Ground-state positivity for five Pauli strings on four qubits

Each site has a spin ½ with Pauli matrices X, Y, Z, and a string is a product of these. Without a trial state, bound ⟨O⟩ from below in every ground state, for
  (a) H = −4X₁Y₄ + 4Z₂X₄ − 4X₃X₄ + 3Z₃X₄ + 4X₁Z₂X₄
    O = −X₁Z₂X₄
  (b) H = −3X₁Y₄ + 3Z₂X₄ + 3X₃X₄ − Z₃X₄ + X₁Z₂X₄
    O = Z₃X₄
  (c) H = 2X₁Y₄ − Z₂X₄ − 2X₃X₄ − 2Z₃X₄ + X₁Z₂X₄
    O = X₃X₄
  (d) H = X₁Y₄ + Z₂X₄ − X₃X₄ + Z₃X₄ − X₁Z₂X₄
    O = X₁Z₂X₄

Lower bounds are rounded down. Percentages come from the rounded numbers as printed.

(a) No operator A can lower a ground state's energy E₀, so ⟨A†[H, A]⟩ = ⟨A†(H − E₀)A⟩ ≥ 0. Write Re for the Hermitian part. Squares have nonnegative means in any state. Take
  A₁ = 2Z₁ + 3iY₁Z₂X₄
    [H, A₁] = 16iY₁Y₄ − 16iY₁Z₂X₄ − 24Z₁
    Re(A₁†[H, A₁]) = −96 + 32X₁Y₄ − 104X₁Z₂X₄
  A₂ = 4 + 5X₁Z₂X₄ − 4iZ₂Z₄
    A₂†A₂ = 57 + 40X₁Z₂X₄ − 40X₁Y₄
Let W = 5Re(A₁†[H, A₁]) + 4A₂†A₂, and compare it with O term by term:
operator | coefficient in W | in 360·O
X₁Z₂X₄ | 5·(−104) + 4·40 = −360 | −360
X₁Y₄ | 5·32 + 4·(−40) = 0 | 0
1 | 5·(−96) + 4·57 = −252 | 0
So 360·O = W + 252. As ⟨W⟩ ≥ 0, ⟨O⟩ ≥ 7/10 = 0.7.

Numerically (uncertified) the least mean is 0.956, of which the bound proves 73%.

(b) A commutator with H has mean 0 in any eigenstate. Take
  A₁ = 4Y₃ − iX₃X₄ − 3iZ₃X₄
    [H, A₁] = 6X₁X₃Z₄ + 18X₁Z₃Z₄ + 24iZ₃X₄ − 20Y₃ + 8iX₃X₄
    Re(A₁†[H, A₁]) = −160 + 60X₁Y₄ − 156X₃X₄ + 52Z₃X₄
  A₂ = 5X₃ + iY₃X₄ − 3X₁X₃Y₄ + 3X₄
    A₂†A₂ = 44 − 10Z₃X₄ − 30X₁Y₄ + 30X₃X₄
  i[H, Y₃]/2 = −3Z₃X₄ − X₃X₄, whose mean is 0
Let W = Re(A₁†[H, A₁]) + 2A₂†A₂ − 96(i[H, Y₃]/2):
operator | in W | in 320·O
Z₃X₄ | 52 + 2·(−10) − 96·(−3) = 320 | 320
X₁Y₄ | 60 + 2·(−30) = 0 | 0
X₃X₄ | −156 + 2·30 − 96·(−1) = 0 | 0
1 | −160 + 2·44 = −72 | 0
So 320·O = W + 72. Thus ⟨O⟩ ≥ 0.225.

Numerically the least mean is 0.292, of which the bound proves 77%.

(c) Take
  A₁ = 3Y₃ + 2iZ₃X₄ − X₁Y₃Y₄ − iX₃X₄
    [H, A₁] = 8X₁Z₃Z₄ − 12Y₃ + 2iX₁Z₂Y₃Z₄ − 12iZ₃X₄ + 12iX₃X₄ − 2iZ₂Y₃Z₄ − 4X₁X₃Z₄
    Re(A₁†[H, A₁]) = −72 − 8X₁Y₄ + 2Z₂X₄ + 68X₃X₄ + 52Z₃X₄ − 2X₁Z₂X₄ − 4X₁Z₂X₃Y₄ + 4Z₂X₃Y₄ − 2X₁Z₂Z₃Y₄ + 2Z₂Z₃Y₄
  A₂ = 4Z₃ − 2iY₃X₄ − X₁Z₃Y₄ + X₄
    [H, A₂] = −8X₁Y₃Z₄ − 8Z₃ + 2iX₁Z₂Z₃Z₄ + 16iY₃X₄ + 8X₃ − 2iZ₂Z₃Z₄
    Re(A₂†[H, A₂]) = −64 − 8X₁Y₄ + 2Z₂X₄ + 96X₃X₄ + 8Z₃X₄ − 2X₁Z₂X₄ − 4X₁Z₂X₃Y₄ + 4Z₂X₃Y₄ + 2X₁Z₂Z₃Y₄ − 2Z₂Z₃Y₄
  i[H, X₁X₃Z₄]/2 = −2X₃X₄ − X₁Z₂X₃Y₄ − 2X₁Y₄ + Z₂X₃Y₄, whose mean is 0
  i[H, Y₃]/2 = 2Z₃X₄ − 2X₃X₄, whose mean is 0
Let W = Re(A₁†[H, A₁]) + Re(A₂†[H, A₂]) − 8(i[H, X₁X₃Z₄]/2) − 30(i[H, Y₃]/2):
operator | in W | in 240·O
X₃X₄ | 68 + 96 − 8·(−2) − 30·(−2) = 240 | 240
X₁Y₄ | −8 − 8 − 8·(−2) = 0 | 0
Z₂X₄ | 2 + 2 = 4 | 0
Z₃X₄ | 52 + 8 − 30·2 = 0 | 0
X₁Z₂X₄ | −2 − 2 = −4 | 0
X₁Z₂X₃Y₄ | −4 − 4 − 8·(−1) = 0 | 0
Z₂X₃Y₄ | 4 + 4 − 8 = 0 | 0
X₁Z₂Z₃Y₄ | −2 + 2 = 0 | 0
Z₂Z₃Y₄ | 2 − 2 = 0 | 0
1 | −72 − 64 = −136 | 0
So 240·O = W + 136 − 4Z₂X₄ + 4X₁Z₂X₄. As ⟨W⟩ ≥ 0 and no string's mean exceeds 1 in size, ⟨O⟩ ≥ (136 − 4 − 4)/240 = 8/15 ≥ 0.5333.

Numerically the least mean is 0.653, of which the bound proves 82%.

(d) Take
  A₁ = 4Z₁ − 8iY₁Z₂X₄ − iY₁Y₄
    [H, A₁] = −8iY₁Y₄ − 14Z₁ + 2Y₁Z₂Z₄ − 2Y₁X₃Z₄ + 2Y₁Z₃Z₄ + 8iY₁Z₂X₄
    Re(A₁†[H, A₁]) = −112 − 18X₁Y₄ − 2Z₂X₄ + 2X₃X₄ − 2Z₃X₄ + 144X₁Z₂X₄ + 16Y₄ − 16Z₂X₃Y₄ + 16Z₂Z₃Y₄
  i[H, Z₂Z₄]/2 = −X₁Z₂X₄ + Y₄ − Z₂X₃Y₄ + Z₂Z₃Y₄ − X₁Y₄, whose mean is 0
Let W = Re(A₁†[H, A₁]) − 16(i[H, Z₂Z₄]/2):
operator | in W | in 160·O
X₁Z₂X₄ | 144 − 16·(−1) = 160 | 160
X₁Y₄ | −18 − 16·(−1) = −2 | 0
Z₂X₄ | −2 | 0
X₃X₄ | 2 | 0
Z₃X₄ | −2 | 0
Y₄ | 16 − 16 = 0 | 0
Z₂X₃Y₄ | −16 − 16·(−1) = 0 | 0
Z₂Z₃Y₄ | 16 − 16 = 0 | 0
1 | −112 | 0
So 160·O = W + 112 + 2X₁Y₄ + 2Z₂X₄ − 2X₃X₄ + 2Z₃X₄. Thus ⟨O⟩ ≥ (112 − 2 − 2 − 2 − 2)/160 = 0.65.

Numerically the least mean is 0.960, of which the bound proves 68%.